Completing the square for a linear rotor in an axial field

(a) A linear rotor has H = L² + V with V = −10 cos θ − 4 cos³θ, in units of its rotational constant. E₀ is its lowest energy with L_z = 1. Bound E₀ from below by factorizing H, and from above by a trial state.
(b) As in (a), with V = −10 cos θ − 16 cos³θ.

Bounds are rounded outwards (lower ones down, upper ones up). Gaps, and the percentages by which bounds miss, come from the rounded numbers as printed.

(a) Writing ψ = f(θ) sin θ e^(iϕ) turns H into −∇² + V on f, where ∇²f = f″ + 3f′ cot θ, with weight sin³θ, and V gains the constant 2. With c = cos θ ∈ [−1, 1] and the constant 2 included, V = −4c³ − 10c + 2.

For real W(θ), integrating ‖f′ + Wf‖² by parts gives H = A†A + U, with A = d/dθ + W and U = V + div W − W², where div W = W′ + 3W cot θ. As A†A ≥ 0, E₀ ≥ inf U, and a number lies under U if the difference can be written with no negative term.

With W = a sin θ, U = −4c³ + a²c² + (4a − 10)c + 2 − a², and inf U is largest near a = 2.24. For W = (67/30) sin θ,
  div W = 134c/15 and W² = 4489/900 − 4489c²/900
  U = −4c³ + 4489c²/900 − 16c/15 − 2689/900
  U + 46/15 = −4c³ + 4489c²/900 − 16c/15 + 71/900 = (1 − c)[4(c − 1/8)² + (11c/900 + 59/3600)] ≥ 0
so E₀ ≥ −46/15 > −3.07.

Upper bound. The mean energy of any trial state is at least E₀. Take f = 1 + 2c, so that f′ = −2 sin θ. Averaging over the normalized measure, ⟨cⁿ⁺²⟩/⟨cⁿ⟩ = (n + 1)/(n + 5) and odd moments vanish, so ⟨c²⟩ = 1/5 and ⟨c⁴⟩ = 3/35. Then
  norm = ⟨4c² + 4c + 1⟩ = 4/5 + 1 = 9/5
  kinetic = ⟨−4c² + 4⟩ = −4/5 + 4 = 16/5
  potential = ⟨−16c⁵ − 16c⁴ − 44c³ − 32c² − 2c + 2⟩ = −48/35 − 32/5 + 2 = −202/35
and E₀ ≤ (16/5 − 202/35)/(9/5) = −10/7 < −1.42.

A more flexible state does better. Take f = 1 + 3c + 3c², so that f′ = (−6c − 3) sin θ. With ⟨c⁶⟩ = 1/21 as well,
  norm = ⟨9c⁴ + 18c³ + 15c² + 6c + 1⟩ = 27/35 + 3 + 1 = 167/35
  kinetic = ⟨−36c⁴ − 36c³ + 27c² + 36c + 9⟩ = −108/35 + 27/5 + 9 = 396/35
  potential = ⟨−36c⁷ − 72c⁶ − 150c⁵ − 186c⁴ − 118c³ − 30c² + 2c + 2⟩ = −24/7 − 558/35 − 6 + 2 = −818/35
and E₀ ≤ (396/35 − 818/35)/(167/35) = −422/167 < −2.52.

So −3.07 ≤ E₀ ≤ −2.52, a gap of 4.9% of the height above the bottom of the well (11.2). Numerically (uncertified) E₀ ≈ −2.768. On the same scale the lower bound misses it by 2.7%, and the upper bounds −1.42 and −2.52 by 12% and 2.2%. In the numerical state, ⟨A†A⟩ makes up 1% of E₀ + 46/15 and ⟨U + 46/15⟩ the other 99%.

(b) With c = cos θ ∈ [−1, 1] and the constant 2 included, V = −16c³ − 10c + 2.

With W = ac sin θ, U = a²c⁴ − 16c³ + (5a − a²)c² − 10c + 2 − a, and inf U is largest near a = 4.25. For W = 4c sin θ,
  div W = 20c² − 4 and W² = 16c² − 16c⁴
  U = 16c⁴ − 16c³ + 4c² − 10c − 2
  U + 73/8 = 16c⁴ − 16c³ + 4c² − 10c + 57/8 = 16(c² − c/2 − 1/4)² + 8(c − 7/8)² ≥ 0
so E₀ ≥ −73/8 > −9.13.

With W = (bc + a) sin θ, U = b²c⁴ + (2ab − 16)c³ + (a² − b² + 5b)c² + (−2ab + 4a − 10)c − a² − b + 2, and inf U is largest near a = 2.61 and b = 1.44. For W = (29c/20 + 261/100) sin θ,
  div W = 29c²/4 + 261c/25 − 29/20 and W² = −841c⁴/400 − 7569c³/1000 − 5887c²/1250 + 7569c/1000 + 68121/10000
  U = 841c⁴/400 − 8431c³/1000 + 29899c²/2500 − 7129c/1000 − 62621/10000
  U + 779/100 = (c − 3/5)²[(1 − c)(7611/2000 − 841c/400) + 36/625] + (1/4)(c − 458/625)² + 2293/781250 ≥ 0
so E₀ ≥ −779/100 = −7.79.

Upper bound. Take f = 1 + 2c, so that f′ = −2 sin θ. Averaging over the normalized measure, ⟨cⁿ⁺²⟩/⟨cⁿ⟩ = (n + 1)/(n + 5) and odd moments vanish, so ⟨c²⟩ = 1/5 and ⟨c⁴⟩ = 3/35. Then
  norm = ⟨4c² + 4c + 1⟩ = 4/5 + 1 = 9/5
  kinetic = ⟨−4c² + 4⟩ = −4/5 + 4 = 16/5
  potential = ⟨−64c⁵ − 64c⁴ − 56c³ − 32c² − 2c + 2⟩ = −192/35 − 32/5 + 2 = −346/35
and E₀ ≤ (16/5 − 346/35)/(9/5) = −26/7 < −3.71.

A more flexible state does better. Take f = 1 + 6c + 7c², so that f′ = (−14c − 6) sin θ. With ⟨c⁶⟩ = 1/21 as well,
  norm = ⟨49c⁴ + 84c³ + 50c² + 12c + 1⟩ = 21/5 + 10 + 1 = 76/5
  kinetic = ⟨−196c⁴ − 168c³ + 160c² + 168c + 36⟩ = −84/5 + 32 + 36 = 256/5
  potential = ⟨−784c⁷ − 1344c⁶ − 1290c⁵ − 934c⁴ − 348c³ − 20c² + 14c + 2⟩ = −64 − 2802/35 − 4 + 2 = −5112/35
and E₀ ≤ (256/5 − 5112/35)/(76/5) = −830/133 < −6.24.

So −7.79 ≤ E₀ ≤ −6.24, a gap of 8.5% of the height above the bottom of the well (18.3). Numerically (uncertified) E₀ ≈ −7.725. On the same scale the lower bounds −9.13 and −7.79 miss it by 7.7% and 0.36%, and the upper bounds −3.71 and −6.24 by 22% and 8.1%. In the numerical state, and for the last W, ⟨A†A⟩ makes up 11% of E₀ + 779/100 and ⟨U + 779/100⟩ the other 89%.